Local energies of the spin-1 XYZ chain with single-ion anisotropy

Each site n ∈ ℤ has a spin Sₙ of length 1 (ħ = 1), and

H = Σₙ [−SˣₙSˣₙ₊₁ − 0.5 SʸₙSʸₙ₊₁ − 0.8 SᶻₙSᶻₙ₊₁ + 0.5 (Sᶻₙ)²].

Bound the ground-state energy per site, e, by Barta's inequality with Jastrow functions.

Bounds are rounded outwards (lower ones down, upper ones and ⟨H⟩ up), but values after ≈ are rounded to the nearest. Gaps come from the printed bounds.

No off-diagonal element in the z basis is positive. The ground state is then nonnegative, so for any ψ > 0, e is an average of the local energy Hψ/ψ per site over configurations, and at least its minimum. For spins of length s and z component m, put ψ = φ Π √binomial(2s, s + m). A step from m to m ± 1 then contributes s ∓ m in place of a square root. In patterns, +, 0 and − are m = 1, 0 and −1.

For φ = 1 the local energy is −0.8 on the repeated pattern +, −1 on 0, −0.75 on +0, −0.2 on +−, −5/6 on +00 and −0.875 on +000, and a search of all patterns finds nothing lower than −1.

For φ = Πₙ u^((Sᶻₙ)²), lowering Sᶻₙ and lowering Sᶻₙ₊₁ multiplies φ by u^(−2Sᶻₙ − 2Sᶻₙ₊₁ + 2); lowering Sᶻₙ and raising Sᶻₙ₊₁, by u^(−2Sᶻₙ + 2Sᶻₙ₊₁ + 2) (with the values before the move).

pattern | local energy | at u = 14/15
+ | −0.3 − 0.5u⁻² | −0.8740
0 | −u² | −0.8711
+0 | −0.75 | −0.7500
+− | 1.3 − 1.5u⁻² | −0.4219
+++0 | −0.525 − 0.25u⁻² | −0.8120

Each piece of the local energy depends on at most two consecutive spins, so a configuration is a path through overlapping words, and the lowest is a cycle. The table shows a few, including the lowest from a search of them all, the pattern +, so e ≥ −1713/1960 ≈ −0.8740.

For φ = Πₙ u^((Sᶻₙ)²) v^(SᶻₙSᶻₙ₊₁), lowering Sᶻₙ and lowering Sᶻₙ₊₁ multiplies φ by u^(−2Sᶻₙ − 2Sᶻₙ₊₁ + 2) v^(−Sᶻₙ₋₁ − Sᶻₙ − Sᶻₙ₊₁ − Sᶻₙ₊₂ + 1); lowering Sᶻₙ and raising Sᶻₙ₊₁, by u^(−2Sᶻₙ + 2Sᶻₙ₊₁ + 2) v^(−Sᶻₙ₋₁ + Sᶻₙ − Sᶻₙ₊₁ + Sᶻₙ₊₂ − 1).

pattern | local energy | at u = 21/23, v = 20/19
+ | −0.3 − 0.5u⁻²v⁻³ | −0.81423
0 | −0.75u²v⁻¹ − 0.25u²v | −0.8134
+0 | 0.25 − 0.25v⁻¹ − 0.75v | −0.7770
+− | 1.3 − 1.5u⁻²v³ | −0.7986

With words of four spins, the search finds no cycle below the pattern +, so e ≥ −0.8143.

A matrix-product state of bond dimension 16 gives e ≤ −0.76745. Each row below optimizes one factor for every product of z components of its type and of even degree. The factors printed above were simplified, so a row of the same type can do better. A gap is the distance to −0.76745 as a fraction of that bound's depth below the infinite-temperature energy of 1/3.

products | factors | e ≥ | gap | some lowest patterns | ⟨H⟩ in ψ | time
one site | 1 | −0.873 | 9.6% | +, 0 | −0.7623 | 0.01 s
pairs, distance ≤ 1 | 2 | −0.812 | 4.0% | +, 0, +− | −0.76680 | 0.01 s
pairs, distance ≤ 2 | 3 | −0.791 | 2.1% | +, 0, ++− | −0.76732 | 0.02 s
pairs, distance ≤ 3 | 4 | −0.786 | 1.7% | +, 0, +− | −0.76737 | 0.07 s
pairs, distance ≤ 4 | 5 | −0.785 | 1.6% | +, 0, +++−− | not computed | 0.7 s
degree ≤ 4, distance ≤ 2 | 8 | −0.7754 | 0.72% | +, 0, ++0 | −0.76735 | 0.05 s
degree ≤ 4, distance ≤ 3 | 17 | −0.7701 | 0.24% | +, 0, +0 | −0.76744 | 0.3 s

So local energies and that state give −0.7701 ≤ e ≤ −0.76745. The lower bound comes from the optimized factors of the row “degree ≤ 4, distance ≤ 3”, by a separate certificate that is not printed. For comparison, locally translation-invariant density matrices on four spins give e ≥ −0.76800 (0.07 s), a gap of 0.00055, which is 4.8 times narrower than the 0.00265 of local energies. Altogether, with those density matrices, −0.76800 ≤ e ≤ −0.76745.